Ground-space overlaps and the gap of a 5-state chain with a matrix-product ground state

On an infinite chain with the states |0⟩, |1⟩, |2⟩, |3⟩, |4⟩, Ω has amplitudes ⋯A(s₁)A(s₂)⋯, where
A(0) = [[1,0,0], [0,0,0], [0,0,1]]
A(1) = [[1,0,0], [0,−2,−1], [0,−1,0]]
A(2) = [[0,0,1], [1,0,0], [1,0,0]]
A(3) = [[0,1,0], [2,0,0], [−1,0,0]]
A(4) = [[0,0,0], [0,0,0], [0,1,0]]
In H = Σhᵢ, each h projects 2 adjacent sites on the kernel of their density matrix in Ω. Bound the bulk gap Δ.

All bounds are rounded outwards (lower ones down, upper ones up). Percentages come from the printed bounds.

The entries of A(s₁)A(s₂) give the 2-site states that occur in Ω:
(1,1): |00⟩ + |01⟩ + |10⟩ + |11⟩ + |22⟩ − |23⟩ + |32⟩ + 2|33⟩
(1,2): |03⟩ + |13⟩ − |21⟩ + |24⟩ − 2|31⟩
(1,3): |02⟩ + |12⟩ + |20⟩ − |31⟩
(2,1): −3|12⟩ − 3|13⟩ + |20⟩ + |21⟩ + 2|30⟩ + 2|31⟩
(2,2): 5|11⟩ − |14⟩ + |23⟩ + 2|33⟩
(2,3): −|10⟩ + 2|11⟩ + |22⟩ + 2|32⟩
(3,1): |02⟩ − |03⟩ − |12⟩ − 2|13⟩ + |20⟩ + |21⟩ − |30⟩ − |31⟩ + |42⟩ + 2|43⟩
(3,2): −|01⟩ + |04⟩ + 2|11⟩ + |23⟩ − |33⟩ − 2|41⟩
(3,3): |00⟩ + |11⟩ + |22⟩ − |32⟩ − |41⟩
They span 9 of 25 dimensions. Products of length 2 span all 3×3 matrices and 3 sites have exactly 9 zero-energy states. So on any longer stretch those differ only by their end indices, and Ω is the infinite chain's only one.

Lower bounds. Let εₘ be the least nonzero level of m consecutive terms with open ends. Terms more than 1 apart commute, so their products are ≥ 0, and ‖h‖ ≤ 1. Squaring the block and adding its translates, as Knabe did, then gives Δ ≥ (mεₘ − 1)/(m − 1), which no length below makes positive. A semidefinite program also finds a γ for which H² − γH splits into positive m-term pieces and positive distant products, so Δ ≥ γ.
m | largest matrix | εₘ ≥ | unknowns in the program | γ | seconds
2 | 61 | 0.0529 | 52 | fails (≈ −0.51) | 0.05
3 | 311 | 0.0737 | 3196 | 0.0217 | 11

The transfer map E(X) = ΣA(s)XA(s)ᵀ is [[2,1,0,0,1], [5,4,2,2,1], [−1,2,0,1,0], [−1,2,1,0,0], [2,2,0,0,1]] on X₁₁,X₂₂,X₂₃,X₃₂,X₃₃ and [[−2,−1,2,1], [−1,1,−1,1], [2,1,−2,−1], [−1,1,−1,1]] on X₁₂,X₁₃,X₂₁,X₃₁. From (x + 4)(x + 1)²x²(x − 2)(x − 7)(x² − 2x − 1) = 0 its top eigenvalue is λ = 7, with left eigenvector L = [[3,0,0], [0,3,1], [0,1,1]] and right R = [[2,0,0], [0,7,2], [0,2,3]]. The next in modulus is −4, so the correlation length is 1.79.

Inner products of n-site ground states are entries of Eⁿ, here block by block:
E²: [[11,8,2,2,4], [28,31,10,10,10], [7,9,5,4,1], [7,9,4,5,1], [16,12,4,4,5]]; [[8,4,−8,−4], [−2,2,−2,2], [−8,−4,8,4], [−2,2,−2,2]]
E³: [[66,59,18,18,23], [211,212,72,72,69], [52,63,22,23,17], [52,63,23,22,17], [94,90,28,28,33]]; [[−32,−16,32,16], [−4,4,−4,4], [32,16,−32,−16], [−4,4,−4,4]]
They fix δ = ‖G_XY G_YZ − G_XYZ‖, where G projects on the zero-energy states of adjacent stretches X, Y, Z. Following Fannes, Nachtergaele and Werner, cover the chain by blocks XY of m terms, s = |X| = |Z| sites apart. Each is at least εₘ(1 − G), and those projectors add up to an operator with gap at least 1 − 2δ. Averaging over the s placements gives Δ ≥ (s/m)εₘ(1 − 2δ):
2+1+2 sites: δ ≤ 0.803, no bound
2+2+2 sites: δ ≤ 0.48, Δ ≥ (2/3)·0.0737·0.04 ≥ 0.00196
Nachtergaele's martingale method instead sorts an excitation by the leftmost site Z at which it leaves the ground space. If YZ has n sites and m terms, X is infinite and δ√n < 1, then Δ ≥ εₘ(1 − δ√n)²/m:
∞+2+1 sites: δ ≤ 0.474, δ√3 ≤ 0.821, Δ ≥ 0.0529·0.179²/2 ≥ 0.000847
∞+3+1 sites: δ ≤ 0.259, δ√4 ≤ 0.518, Δ ≥ 0.0737·0.482²/3 ≥ 0.00570

One site has density matrix [[9,−3,0,0,2], [−3,162,0,0,−23], [0,0,21,18,0], [0,0,18,39,0], [2,−23,0,0,7]]/238. A single mode Σₓe^(ikx)(Oₓ − ⟨O⟩)Ω is orthogonal to Ω, so Δ is at most its energy f/S, where f and S are the Fourier sums over all x of ⟨O₀†HOₓ⟩ and of the connected Cₓ = ⟨O₀†Oₓ⟩. Cₓ and S come from unrounded values. The 9 best distinct bounds from the |s⟩⟨t|, with k the best multiple of π/2 or π/3 for each O:
O | ⟨O⟩ | C₀, C₁, C₂ | f | k | S | Δ ≤
|1⟩⟨0| | −3/238 | 0.0377, 0.00464, 0.00250 | 0.0330 + 0.00108 cos k | 0 | 0.0536 | 0.636
|1⟩⟨1| | 81/119 | 0.217, 0.0853, 0.0284 | 0.1894 + 0.08335 cos k | 0 | 0.4748 | 0.575
|1⟩⟨2| | 0 | 3/34, −1/49, 0.0184 | 0.06135 − 0.004002 cos k | π | 0.2164 | 0.302
|1⟩⟨3| | 0 | 39/238, −41/833, 0.0527 | 0.102 − 0.000540 cos k | π | 0.512 | 0.201
|2⟩⟨0| | 0 | 9/238, 13/1666, 15/11662 | 0.03846 + 0.002500 cos k | 0 | 95/1666 | 0.719
|2⟩⟨3| | 9/119 | 0.158, −30/14161, −6/99127 | 0.1712 + 0.03315 cos k | π | 0.1624 | 0.851
|3⟩⟨0| | 0 | 9/238, −1/833, 4/5831 | 0.04042 + 0.001086 cos k | π | 0.04448 | 0.885
|3⟩⟨1| | 0 | 81/119, −41/833, 0.0527 | 0.6054 + 0.01726 cos k | π | 1.029 | 0.572
|3⟩⟨3| | 39/238 | 0.137, 0.0254, 0.00530 | 0.1436 + 0.02894 cos k | 0 | 0.2043 | 0.845
Optimizing a plane wave of one tensor that replaces the A's on 1, 2, 3 sites (36, 180, 900 parameters, 3 s) gives Δ ≤ 0.0504, 0.0448, 0.0441 at k = π.

So 0.0217 ≤ Δ ≤ 0.0441, a width of 51% of the upper bound. Overlapping blocks reach 4.4% of the upper bound, and the martingale method 13%.